Thermal correlation of the spin-½ Kitaev–Heisenberg model on the honeycomb lattice at T = 16

The infinite honeycomb lattice has sites A and B in each cell (x,y). With a bare letter meaning cell 0, the bonds of type 1 are the translates of A–B; those of type 2 are the translates of A–B(−1,0); those of type 3 are the translates of A–B(0,−1). Each site has Pauli matrices X, Y, Z, and H is the sum of −2 XᵢXⱼ + YᵢYⱼ + ZᵢZⱼ over bonds of type 1, XᵢXⱼ − 2 YᵢYⱼ + ZᵢZⱼ over bonds of type 2 and XᵢXⱼ + YᵢYⱼ − 2 ZᵢZⱼ over bonds of type 3. Bound ⟨X₁X₂⟩, where spin 1 is on A and spin 2 is on B, in any equilibrium state at temperature T = 16 that has all of H's symmetries.

Bounds are rounded outwards (lower ones down, upper ones up), unless marked "about". Gaps come from the printed numbers.

In equilibrium no local operator a can lower the free energy, which gives the energy–entropy balance ⟨a†[H,a]⟩/T ≥ ⟨a†a⟩ ln(⟨a†a⟩/⟨aa†⟩). The right side is convex, and so at least its tangent (1 + t)⟨a†a⟩ − c⟨aa†⟩ whenever c ≥ eᵗ.

Number the nearby sites 3 = B(−1,0), 4 = B(0,−1), 5 = A(1,0), 6 = A(0,1). Then [H, X₁] = −2iZ₁Y₂ + 2iY₁Z₂ + 4iZ₁Y₃ + 2iY₁Z₃ − 2iZ₁Y₄ − 4iY₁Z₄ and [H, Z₁] = 4iY₁X₂ + 2iX₁Y₂ − 2iY₁X₃ − 4iX₁Y₃ − 2iY₁X₄ + 2iX₁Y₄, and so on. Symmetry, with complex conjugation, reduces the averages needed below to m₁ = ⟨X₁X₂⟩, m₂ = ⟨Z₁Z₂⟩, m₃ = ⟨X₂X₃⟩ and m₄ = ⟨Z₂Z₃⟩. Each inequality is scaled to whole numbers.

For a lower bound:
a = −iY₂ + X₁Z₂ + iY₁ − Z₁X₂ has ⟨a†a⟩ = 4 − 4m₁ − 8m₂, ⟨aa†⟩ = 4 + 4m₁ and ⟨a†[H,a]⟩ = −8 + 40m₁ − 16m₂ − 16m₃ + 16m₄, and with t = 0, c = 1 gives −1 + 21m₁ + 14m₂ − 2m₃ + 2m₄ ≥ 0.
a = −iY₂ + X₁Z₂ − iY₁ + Z₁X₂ has ⟨a†a⟩ = 4 − 4m₁ + 8m₂, ⟨aa†⟩ = 4 + 4m₁ and ⟨a†[H,a]⟩ = −24 + 56m₁ − 80m₂ + 48m₃ − 16m₄, and with t = −1/8, c = 23/26 gives −19 + 137m₁ − 156m₂ + 39m₃ − 13m₄ ≥ 0.
The positive operator (1 − X₂X₃)(1 − Y₂Y₃) gives 1 − 2m₃ − m₄ ≥ 0.
Added with weights 11, 1, 8, these make −22 + 368m₁ − 2m₂ + m₃ + m₄ ≥ 0. As no m exceeds 1 in size, m₁ ≥ 9/184, about 0.049.

For an upper bound:
a = −Y₁Y₂ − Z₁Z₂ has ⟨a†a⟩ = 2 − 2m₁, ⟨aa†⟩ = 2 − 2m₁ and ⟨a†[H,a]⟩ = 16m₁ − 24m₂ + 16m₃, and with t = 0, c = 1 gives 2m₁ − 3m₂ + 2m₃ ≥ 0.
a = −iY₂ − X₁Z₂ + iY₁ + Z₁X₂ has ⟨a†a⟩ = 4 + 4m₁, ⟨aa†⟩ = 4 − 4m₁ − 8m₂ and ⟨a†[H,a]⟩ = 8 + 40m₁ − 32m₂ − 16m₃, and with t = 1/4, c = 9/7 gives 9 − 107m₁ − 172m₂ − 14m₃ ≥ 0.
a = −iY₂ − X₁Z₂ − iY₁ − Z₁X₂ has ⟨a†a⟩ = 4 + 4m₁, ⟨aa†⟩ = 4 − 4m₁ + 8m₂ and ⟨a†[H,a]⟩ = 24 + 56m₁ − 32m₂ − 16m₃, and with t = 1/2, c = 5/3 gives 13 − 55m₁ + 68m₂ − 6m₃ ≥ 0.
Added with weights 65, 4, 13, these make 205 − 1013m₁ + m₂ − 4m₃ ≥ 0. As no m exceeds 1 in size, m₁ ≤ 210/1013, about 0.207.

Imposing this for every a on k connected sites, at 12 equally spaced t up to ±0.55, with stationarity and positive density matrices on k + 1 sites, is a semidefinite program. Gaps are relative to a 14-site cluster's uncertified 0.12.
k | shapes of k sites | unknown averages | m₁ ≥ | m₁ ≤ | gap | time
1 | 1 | 2 | −1.000 | 1.000 | 1667% | 0.08 s
2 | 1 | 4 | 0.064 | 0.197 | 111% | 0.1 s
3 | 1 | 41 | 0.090 | 0.155 | 54% | 0.7 s

At k = 3, the range is [−0.578, 0.578] without the balance inequalities, [0.090, 0.233] with only the negative t, [0.080, 0.156] with only the positive t, and [0.089, 0.157] with four t up to ±0.45. Leaving out stationarity changes neither end by as much as 0.001. At other temperatures, with the t spaced to suit, it is [0.028, 0.034] at T = 64, [0.053, 0.071] at T = 32, [0.131, 0.337] at T = 8 and [0.150, 0.555] at T = 4.